Barta and Temple with polynomials for a linear-plus-quadratic potential in a ball

(a) A particle in the unit ball, with ψ = 0 on the boundary, has H = −∇² + V with V = 4r + 2r² (ħ²/2m = 1). E₀ is its lowest energy with angular momentum ℓ = 1. Enclose E₀.
(b) As in (a), with V = 4r + 4r².
(c) As in (a), with V = 4r + 12r².

Bounds are rounded outwards (lower ones down, upper ones up), the second level without V is rounded down, and energy variances are rounded up. Gaps and percentages come from the rounded numbers as printed.

(a) Writing ψ = rYf(r), with Y a spherical harmonic, makes f a radial function in 5 dimensions, with ∇²f = f″ + 4f′/r and weight r⁴.

If f > 0 inside, Barta's inequality gives E₀ ≥ inf U, where U = Hf/f.

For f = (1 − r)(1 − 2r/3) = 1 − 5r/3 + 2r²/3, Hf = 20/(3r) − 20/3 + 4r − 14r²/3 − 2r³/3 + 4r⁴/3, and
  r(3 − 2r)(U − 43/2) = 20 − 129r/2 + 55r² − 2r³ − 4r⁴ = (r − 5/8)²[(1 − r)(11 + 4r) + 333/16] + 16(r − 11/16)² + 11/1024 ≥ 0
so E₀ ≥ 43/2 = 21.5.

Without V the second level of this sector is j² > 59, with j the second zero of the Bessel function of order 3/2. As
  V = 4r + 2r² ≥ 0
H's second level is E₁ ≥ 59 = ρ. If E₁ ≥ ρ, then (H − E₀)(H − ρ) ≥ 0, so a state of mean energy η < ρ and variance σ² gives Temple's bounds η − σ²/(ρ − η) ≤ E₀ ≤ η.

For f = 1 − r − r²/2 + r³/2, (H − 23)f = 4/r − 18 + 18r + 19r²/2 − 31r³/2 + r⁴ + r⁵. Averaging over the normalized measure, ⟨rⁿ⟩ = 5/(n + 5). Then
  ‖f‖² = ⟨1 − 2r + 2r³ − 3r⁴/4 − r⁵/2 + r⁶/4⟩ = 1 − 5/3 + 5/4 − 5/12 − 1/4 + 5/44 = 1/33
  (f, (H − 23)f) = ⟨4/r − 22 + 34r + 5r²/2 − 43r³ + 83r⁴/4 + 25r⁵/2 − 37r⁶/4 + r⁸/2⟩ = 5 − 22 + 85/3 + 25/14 − 215/8 + 415/36 + 25/4 − 185/44 + 5/26 = 691/72072
  ‖(H − 23)f‖² = ⟨16/r² − 144/r + 468 − 572r − 142r² + 908r³ − 1983r⁴/4 − 589r⁵/2 + 1181r⁶/4 − 12r⁷ − 30r⁸ + 2r⁹ + r¹⁰⟩ = 80/3 − 180 + 468 − 1430/3 − 710/7 + 1135/2 − 3305/12 − 589/4 + 5905/44 − 5 − 150/13 + 5/7 + 1/3 = 1423/12012
so η = 23 + (691/72072)/(1/33) = 50923/2184 and σ² = (1423/12012)/(1/33) − (691/2184)² < 3.81. Thus E₀ ≥ 50923/2184 − 3.81/(59 − 50923/2184) > 23.209.

So 23.209 ≤ E₀ ≤ 23.317, a gap of 0.53% of the kinetic energy (20.2). Numerically (uncertified) E₀ ≈ 23.2820. On the same scale the lower bounds 21.500 and 23.209 miss it by 8.8% and 0.36%, and the upper by 0.17%.

(b) For f = (1 − r)(1 − 2r/3) = 1 − 5r/3 + 2r²/3, Hf = 20/(3r) − 20/3 + 4r − 8r²/3 − 4r³ + 8r⁴/3, and
  r(3 − 2r)(U − 89/4) = 20 − 267r/4 + 113r²/2 + 4r³ − 8r⁴ = (r − 1/2)²[(1 − r)(12 + 8r) + 5/16] + (675/16)(r − 19/30)² ≥ 0
so E₀ ≥ 89/4 = 22.25.

As
  V = 4r + 4r² ≥ 0
H's second level is E₁ ≥ 59 = ρ.

For f = 1 − r − r²/2 + r³/2, (H − 24)f = 4/r − 19 + 19r + 12r² − 18r³ + 2r⁵. Averaging over the normalized measure, ⟨rⁿ⟩ = 5/(n + 5). Then
  ‖f‖² = ⟨1 − 2r + 2r³ − 3r⁴/4 − r⁵/2 + r⁶/4⟩ = 1 − 5/3 + 5/4 − 5/12 − 1/4 + 5/44 = 1/33
  (f, (H − 24)f) = ⟨4/r − 23 + 36r + 9r²/2 − 49r³ + 43r⁴/2 + 17r⁵ − 11r⁶ − r⁷ + r⁸⟩ = 5 − 23 + 30 + 45/14 − 245/8 + 215/18 + 17/2 − 5 − 5/12 + 5/13 = 11/6552
  ‖(H − 24)f‖² = ⟨16/r² − 152/r + 513 − 626r − 239r² + 1140r³ − 524r⁴ − 508r⁵ + 400r⁶ + 48r⁷ − 72r⁸ + 4r¹⁰⟩ = 80/3 − 190 + 513 − 1565/3 − 1195/7 + 1425/2 − 2620/9 − 254 + 2000/11 + 20 − 360/13 + 4/3 = 2411/18018
so η = 24 + (11/6552)/(1/33) = 52537/2184 and σ² = (2411/18018)/(1/33) − (121/2184)² < 4.42. Thus E₀ ≥ 52537/2184 − 4.42/(59 − 52537/2184) > 23.928.

So 23.928 ≤ E₀ ≤ 24.056, a gap of 0.63% of the kinetic energy (20.2). Numerically (uncertified) E₀ ≈ 24.0100. On the same scale the lower bounds 22.250 and 23.928 miss it by 8.7% and 0.41%, and the upper by 0.23%.

(c) For f = (1 − r)(1 − 2r/3) = 1 − 5r/3 + 2r²/3, Hf = 20/(3r) − 20/3 + 4r + 16r²/3 − 52r³/3 + 8r⁴, and
  r(3 − 2r)(U − 199/8) = 20 − 597r/8 + 247r²/4 + 28r³ − 24r⁴ = (r − 1/2)²[(1 − r)(20 + 24r) + 695/32] + (961/32)(r − 35/62)² ≥ 0
so E₀ ≥ 199/8 > 24.87.

As
  V = 4r + 12r² ≥ 0
H's second level is E₁ ≥ 59 = ρ.

For f = 1 − r − r²/2 + r³/2, (H − 27)f = 4/r − 22 + 22r + 43r²/2 − 55r³/2 − 4r⁴ + 6r⁵. Averaging over the normalized measure, ⟨rⁿ⟩ = 5/(n + 5). Then
  ‖f‖² = ⟨1 − 2r + 2r³ − 3r⁴/4 − r⁵/2 + r⁶/4⟩ = 1 − 5/3 + 5/4 − 5/12 − 1/4 + 5/44 = 1/33
  (f, (H − 27)f) = ⟨4/r − 26 + 42r + 25r²/2 − 71r³ + 95r⁴/4 + 69r⁵/2 − 71r⁶/4 − 5r⁷ + 3r⁸⟩ = 5 − 26 + 35 + 125/14 − 355/8 + 475/36 + 69/4 − 355/44 − 25/12 + 15/13 = 25/72072
  ‖(H − 27)f‖² = ⟨16/r² − 176/r + 660 − 796r − 682r² + 2124r³ − 2095r⁴/4 − 3245r⁵/2 + 3393r⁶/4 + 478r⁷ − 314r⁸ − 48r⁹ + 36r¹⁰⟩ = 80/3 − 220 + 660 − 1990/3 − 3410/7 + 2655/2 − 10475/36 − 3245/4 + 16965/44 + 1195/6 − 1570/13 − 120/7 + 12 = 10487/36036
so η = 27 + (25/72072)/(1/33) = 58993/2184 and σ² = (10487/36036)/(1/33) − (25/2184)² < 9.61. Thus E₀ ≥ 58993/2184 − 9.61/(59 − 58993/2184) > 26.71.

So 26.71 ≤ E₀ ≤ 27.02, a gap of 1.5% of the kinetic energy (20.4). Numerically (uncertified) E₀ ≈ 26.857. On the same scale the lower bounds 24.87 and 26.71 miss it by 9.7% and 0.72%, and the upper by 0.80%.